Two-electron density-matrix bounds for HBeSiH₂, (7e, 9o)

The model geometry is planar C2v, with these bond lengths in Å: Be–Si 2.12; Be–H1 1.34; Si–H2, Si–H3 1.49. Angles: Si–Be–H1 180°, H2–Si–Be 125°. H is the Coulomb Hamiltonian of 7 electrons in the 9 natural orbitals of a ²B₁ CASSCF/cc-pVDZ solution, with 7 inner orbitals (5 a₁, 1 b₁, 1 b₂) kept full. This finite model is defined by its integrals in double precision, and its lower bounds say nothing about the continuum.

Orbitals (C2v labels; main atomic weights; outer means beyond the valence shells):
1 (a₁): σ(Be–Si, Si–H); Si 3s 58%, H2/H3 1s 36%
2 (b₂): σ(Si–H); H2/H3 1s 56%, Si 3p 43%
3 (a₁): σ(Be–Si); Si 3p 58%, Be 2s 15%
4 (b₁): Si 3pπ
5 (a₁): σ*(Si–H); H2/H3 1s 42%, Si 3s 32%
6 (b₂): σ*(Si–H); Si 3p 50%, H2/H3 1s 35%
7 (a₁): partly outer
8 (b₁): partly outer Si d
9 (b₂): partly outer

The determinant Φ with occupations |222100000⟩ and unpaired spins up lies at −305.2540 hartree. E is H's lowest doublet eigenvalue, in millihartree (mEh) from there, and −E will be called the correlation energy. How closely does each positivity condition bound E, and what does it forbid?

Energy bounds are rounded outwards (lower ones down, upper ones up). The gaps and percentages that follow come from the printed numbers, and are rounded down where marked ≥.

⟨H⟩ is linear in the one- and two-electron density matrices (the moments), so its minimum under conditions that every state obeys is a lower bound, here certified in interval arithmetic. The minimizing moments are called the optimum. With annihilators a, occupations n = a†a and their total N, ⟨B†B⟩ ≥ 0 for any linear combination B of monomials aa (D), a†a† (Q) or a†a (G). For aaa (T1) or a†aa (T2), the three-electron terms cancel in ⟨B†B + BB†⟩ ≥ 0. With S_z = S = 1/2, the sum rules are ⟨X(N↑ − 4)⟩ = ⟨X(N↓ − 3)⟩ = ⟨XS₊⟩ = 0 for X = 1 or a†a. They fix 6 ↑↑, 12 ↑↓ and 3 ↓↓ electron pairs, and 10, 30 and 15 hole pairs. The 1,367 distinct moments fill blocks of these sizes.
operators | A₁ | A₂ | B₁ | B₂
D, Q, ΔS_z = 0 | 29 | 12 | 16 | 24
D, Q, ΔS_z = ±1 | 10 | 6 | 8 | 12
G, ΔS_z = 0 | 58 | 24 | 32 | 48
G, ΔS_z = ±1 | 29 | 12 | 16 | 24
T1, ΔS_z = ±1/2 | 92 | 72 | 70 | 90
T1, ΔS_z = ±3/2 | 20 | 24 | 18 | 22
T2, ΔS_z = ±1/2 | 312 | 216 | 228 | 297
T2, ΔS_z = ±3/2 | 92 | 72 | 70 | 90

H couples Φ by V = 58 mEh to a function with occupations |220102000⟩ that lies Δ = 832 above it, so those two alone reach about Δ/2 − √(V² + Δ²/4) = −4.0. Full CI (1,496 ²B₁ functions) gives a state Ψ with the leading weights |222100000⟩ 0.943, |220102000⟩ 0.0053, |211111000⟩ 0.0040, |202120000⟩ 0.0039, |122110000⟩ 0.0038, |112111000⟩ 0.0032 and occupations 1.978, 1.968, 1.953, 0.996, 0.034, 0.034, 0.016, 0.015, 0.008. Ψ proves E ≤ −62.751 and is numerically exact, so a lower bound's gap to that is its own slack. Among cheaper upper bounds, CISD (118 functions) gives −60.0, CISDT (458 functions) gives −61.35 and CISDTQ (995 functions) gives −62.724, with excitations counted by orbital occupations.

In the ladder, Pauli caps each spin orbital at one electron. An eigenvalue is the least value of a condition's mean square over B with coefficients of norm 1, and the last column has those below −10⁻⁵ of the next two conditions, at each optimum.
conditions | E ≥ | gap | gap over −E | seconds | eigenvalues
D | −2208 | 2145.249 | 3419% | 1 | Q −2.4, G −8.6
D+Pauli | −1609 | 1546.249 | 2464% | 1.2 | Q −0.98, G −4.2
DQ | −277 | 214.249 | 341% | 1 | G −0.89, T1 −0.27
DG | −82.31 | 19.559 | 31% | 1.4 | Q −0.019, T1 −0.021
DQG | −78.38 | 15.629 | 25% | 1.4 | T1 −0.012, T2 −0.017
DQG+T1 | −69.96 | 7.209 | 11% | 2.8 | T2 −0.0043
DQG+T2 | −63.058 | 0.307 | 0.49% | 21 | T1 −0.00006
DQG+T1+T2 | −63.054 | 0.303 | 0.48% | 23 | –

D alone lets orbital 2 [σ(Si–H)] hold 3.35 electrons, and Pauli closes 28% of the D gap.

The D+Pauli optimum violates Q, for example on orbitals 1 [σ(Be–Si, Si–H)] and 6 [σ*(Si–H)]. For B = a†₁↑a†₆↑, B†B = (1−n₁↑)(1−n₆↑) = 1 − n₁↑ − n₆↑ + n₁↑n₆↑ has the mean 0.006 in Ψ, but −0.814 in that optimum. In all, Q closes 86% of the D+Pauli gap. Imposing this inequality alone gives E ≥ −1598, or 0.8% of the gain from Q. All of Q on these 2 orbitals gives E ≥ −1584, or 1.9% of that gain.

The DQ optimum violates G, for example on orbitals 7 [partly outer] and 8 [partly outer Si d]. For B = a†₈↑a₇↑, B†B = n₇↑(1−n₈↑) = n₇↑ − n₇↑n₈↑ has the mean 0.007 in Ψ, but −0.073 in that optimum. In all, G closes 93% of the DQ gap. Imposing this inequality alone gains next to nothing. All of G on these 2 orbitals gives E ≥ −274, or 1.5% of the gain from G.

The DG optimum violates Q, for example on orbitals 2 [σ(Si–H)], 3 [σ(Be–Si)] and 5, 6 [σ*(Si–H)]. Take B₁ = a†₆↑a†₆↓, B₂ = a†₅↑a†₅↓, B₃ = a†₃↑a†₃↓ and B₄ = a†₂↑a†₂↓.
rounded mean of | Ψ | DG
B₁†B₁ = (1−n₆↑)(1−n₆↓) = 1 − n₆↑ − n₆↓ + n₆↑n₆↓ | 0.9759 | 0.9715
B₂†B₂ = (1−n₅↑)(1−n₅↓) = 1 − n₅↑ − n₅↓ + n₅↑n₅↓ | 0.9732 | 0.9686
B₃†B₃ = (1−n₃↑)(1−n₃↓) = 1 − n₃↑ − n₃↓ + n₃↑n₃↓ | 0.0147 | 0.0139
B₄†B₄ = (1−n₂↑)(1−n₂↓) = 1 − n₂↑ − n₂↓ + n₂↑n₂↓ | 0.0087 | 0.0117
B₁†B₂ = a₆↓a₆↑a†₅↑a†₅↓ = a†₅↑a†₅↓a₆↓a₆↑ | 0.0064 | 0.0074
B₁†B₃ = a₆↓a₆↑a†₃↑a†₃↓ = a†₃↑a†₃↓a₆↓a₆↑ | −0.0727 | −0.0764
B₁†B₄ = a₆↓a₆↑a†₂↑a†₂↓ = a†₂↑a†₂↓a₆↓a₆↑ | −0.0511 | −0.0711
B₂†B₃ = a₅↓a₅↑a†₃↑a†₃↓ = a†₃↑a†₃↓a₅↓a₅↑ | −0.0380 | −0.0429
B₂†B₄ = a₅↓a₅↑a†₂↑a†₂↓ = a†₂↑a†₂↓a₅↓a₅↑ | −0.0624 | −0.0658
B₃†B₄ = a₃↓a₃↑a†₂↑a†₂↓ = a†₂↑a†₂↓a₃↓a₃↑ | 0.0054 | −0.0008
For B = B₁ + B₂ + 6B₃ + 7B₄, the last column gives ⟨B†B⟩ = 0.9715 + 0.9686 + 36×0.0139 + 49×0.0117 + 2×0.0074 − 12×0.0764 − 14×0.0711 − 12×0.0429 − 14×0.0658 − 84×0.0008 = −0.3868, against 0.4536 in Ψ. In all, Q closes 20% of the DG gap. Imposing this 4×4 block alone gives E ≥ −82.26, or 1.3% of the gain from Q. All of Q on these 4 orbitals gives E ≥ −82.26, or 1.3% of that gain.

The DQG optimum violates T1, for example on orbitals 3 [σ(Be–Si)], 4 [Si 3pπ] and 8 [partly outer Si d]. For B = a₈↑a₄↑a₃↓ (braces are anticommutators), {B†, B} = n₃↓n₄↑n₈↑ + (1−n₃↓)(1−n₄↑)(1−n₈↑) = 1 − n₃↓ − n₄↑ − n₈↑ + n₃↓n₄↑ + n₃↓n₈↑ + n₄↑n₈↑ has the mean 0.0025 in Ψ, but −0.0017 in that optimum. In all, T1 closes 54% of the DQG gap. Imposing this inequality alone gains next to nothing. All of T1 on these 3 orbitals gives E ≥ −78.36, or 0.2% of the gain from T1.

The DQG optimum violates T2, for example on orbitals 1 [σ(Be–Si, Si–H)], 2 [σ(Si–H)], 4 [Si 3pπ], 5, 6 [σ*(Si–H)] and 8 [partly outer Si d]. Take B₁ = a†₈↑a₂↓a₁↓, B₂ = a†₄↑a₅↓a₂↓ and B₃ = a†₄↑a₆↓a₁↓.
rounded mean of | Ψ | DQG
{B₁†, B₁} = n₁↓n₂↓(1−n₈↑) + (1−n₁↓)(1−n₂↓)n₈↑ = n₈↑ + n₁↓n₂↓ − n₁↓n₈↑ − n₂↓n₈↑ | 0.9615 | 0.9737
{B₂†, B₂} = n₂↓(1−n₄↑)n₅↓ + (1−n₂↓)n₄↑(1−n₅↓) | 0.0088 | 0.0075
{B₃†, B₃} = n₁↓(1−n₄↑)n₆↓ + (1−n₁↓)n₄↑(1−n₆↓) | 0.0083 | 0.0036
{B₁†, B₂} = [n₂↓ + (1−n₂↓)]a†₁↓a†₄↑a₈↑a₅↓ = a†₁↓a†₄↑a₈↑a₅↓ | 0.0135 | 0.0456
{B₁†, B₃} = −[n₁↓ + (1−n₁↓)]a†₂↓a†₄↑a₈↑a₆↓ = −a†₂↓a†₄↑a₈↑a₆↓ | −0.0217 | −0.0408
{B₂†, B₃} = [(1−n₄↑) + n₄↑]a†₂↓a†₅↓a₆↓a₁↓ = a†₂↓a†₅↓a₆↓a₁↓ | 0.0032 | 0.0047
For B = B₁ − 7B₂ + 9B₃, the last column gives ⟨B†B + BB†⟩ = 0.9737 + 49×0.0075 + 81×0.0036 − 14×0.0456 − 18×0.0408 − 126×0.0047 = −0.3322, against 1.0822 in Ψ. In all, T2 closes 98% of the DQG gap. Imposing this 3×3 block alone gives E ≥ −78.33, or 0.3% of the gain from T2. All of T2 on these 6 orbitals gives E ≥ −76.84, or 10% of that gain.

The DQG+T1 optimum violates T2, for example on orbitals 3 [σ(Be–Si)], 4 [Si 3pπ], 5 [σ*(Si–H)], 7 [partly outer] and 8 [partly outer Si d]. Take B₁ = a†₈↓a₅↑a₃↑, B₂ = a†₄↓a₈↑a₄↑, B₃ = a†₈↓a₇↑a₃↑ and B₄ = a†₈↓a₈↑a₄↑, with {B₁†, B₂} = {B₂†, B₃} = 0.
rounded mean of | Ψ | DQG+T1
{B₁†, B₁} = n₃↑n₅↑(1−n₈↓) + (1−n₃↑)(1−n₅↑)n₈↓ = n₈↓ + n₃↑n₅↑ − n₃↑n₈↓ − n₅↑n₈↓ | 0.01531 | 0.01480
{B₂†, B₂} = n₄↑(1−n₄↓)n₈↑ + (1−n₄↑)n₄↓(1−n₈↑) | 0.00669 | 0.00663
{B₃†, B₃} = n₃↑n₇↑(1−n₈↓) + (1−n₃↑)(1−n₇↑)n₈↓ | 0.00515 | 0.00586
{B₄†, B₄} = n₄↑n₈↑(1−n₈↓) + (1−n₄↑)(1−n₈↑)n₈↓ | 0.00355 | 0.00217
{B₁†, B₃} = [n₃↑(1−n₈↓) − (1−n₃↑)n₈↓]a†₅↑a₇↑ = (n₃↑ − n₈↓)a†₅↑a₇↑ | 0.00153 | 0.00124
{B₁†, B₄} = [(1−n₈↓) + n₈↓]a†₃↑a†₅↑a₈↑a₄↑ = a†₃↑a†₅↑a₈↑a₄↑ | 0.00247 | 0.00283
{B₂†, B₄} = −[n₄↑n₈↑ − (1−n₄↑)(1−n₈↑)]a†₈↓a₄↓ = (1 − n₄↑ − n₈↑)a†₈↓a₄↓ | 0.00254 | 0.00293
{B₃†, B₄} = [(1−n₈↓) + n₈↓]a†₃↑a†₇↑a₈↑a₄↑ = a†₃↑a†₇↑a₈↑a₄↑ | −0.00183 | −0.00217
For B = B₁ + 2B₂ − 2B₃ − 4B₄, the last column gives ⟨B†B + BB†⟩ = 0.01480 + 4×0.00663 + 4×0.00586 + 16×0.00217 − 4×0.00124 − 8×0.00283 − 16×0.00293 − 16×0.00217 = −0.00972, against 0.02367 in Ψ. In all, T2 closes 96% of the DQG+T1 gap. Imposing this 4×4 block alone gains next to nothing. All of T2 on these 5 orbitals gives E ≥ −69.83, or 1.9% of the gain from T2.

The optima's moments, here and above, are uncertified. In this selection, n with no arrow counts both spins, and S is an orbital's spin.
rounded mean of | Ψ | DQG+T1+T2 | DQG+T1 | DQG | DQ
n₁ | 1.978 | 1.977 | 1.973 | 1.967 | 1.683
n₂ | 1.968 | 1.967 | 1.962 | 1.960 | 1.573
n₃ | 1.953 | 1.952 | 1.947 | 1.940 | 1.430
n₄ | 0.996 | 0.996 | 0.996 | 0.996 | 1.046
n₅ | 0.034 | 0.035 | 0.038 | 0.042 | 0.372
n₆ | 0.034 | 0.034 | 0.041 | 0.043 | 0.378
n₇ | 0.016 | 0.016 | 0.018 | 0.023 | 0.221
n₈ | 0.015 | 0.015 | 0.017 | 0.021 | 0.229
n₉ | 0.008 | 0.008 | 0.009 | 0.009 | 0.067
a†₆↑a†₆↓a₃↓a₃↑ | −0.073 | −0.073 | −0.069 | −0.066 | −0.108
a†₅↑a†₅↓a₂↓a₂↑ | −0.062 | −0.063 | −0.063 | −0.074 | −0.127
a†₆↑a†₆↓a₂↓a₂↑ | −0.051 | −0.052 | −0.059 | −0.068 | −0.197
S₅·S₆ | −0.006 | −0.006 | −0.004 | −0.004 | −0.052

So −63.054 ≤ E ≤ −62.751. CISD provably holds at least 60.0/78.38 ≥ 76.5% of the correlation energy by DQG, and 60.0/63.054 ≥ 95.1% by DQG+T1+T2.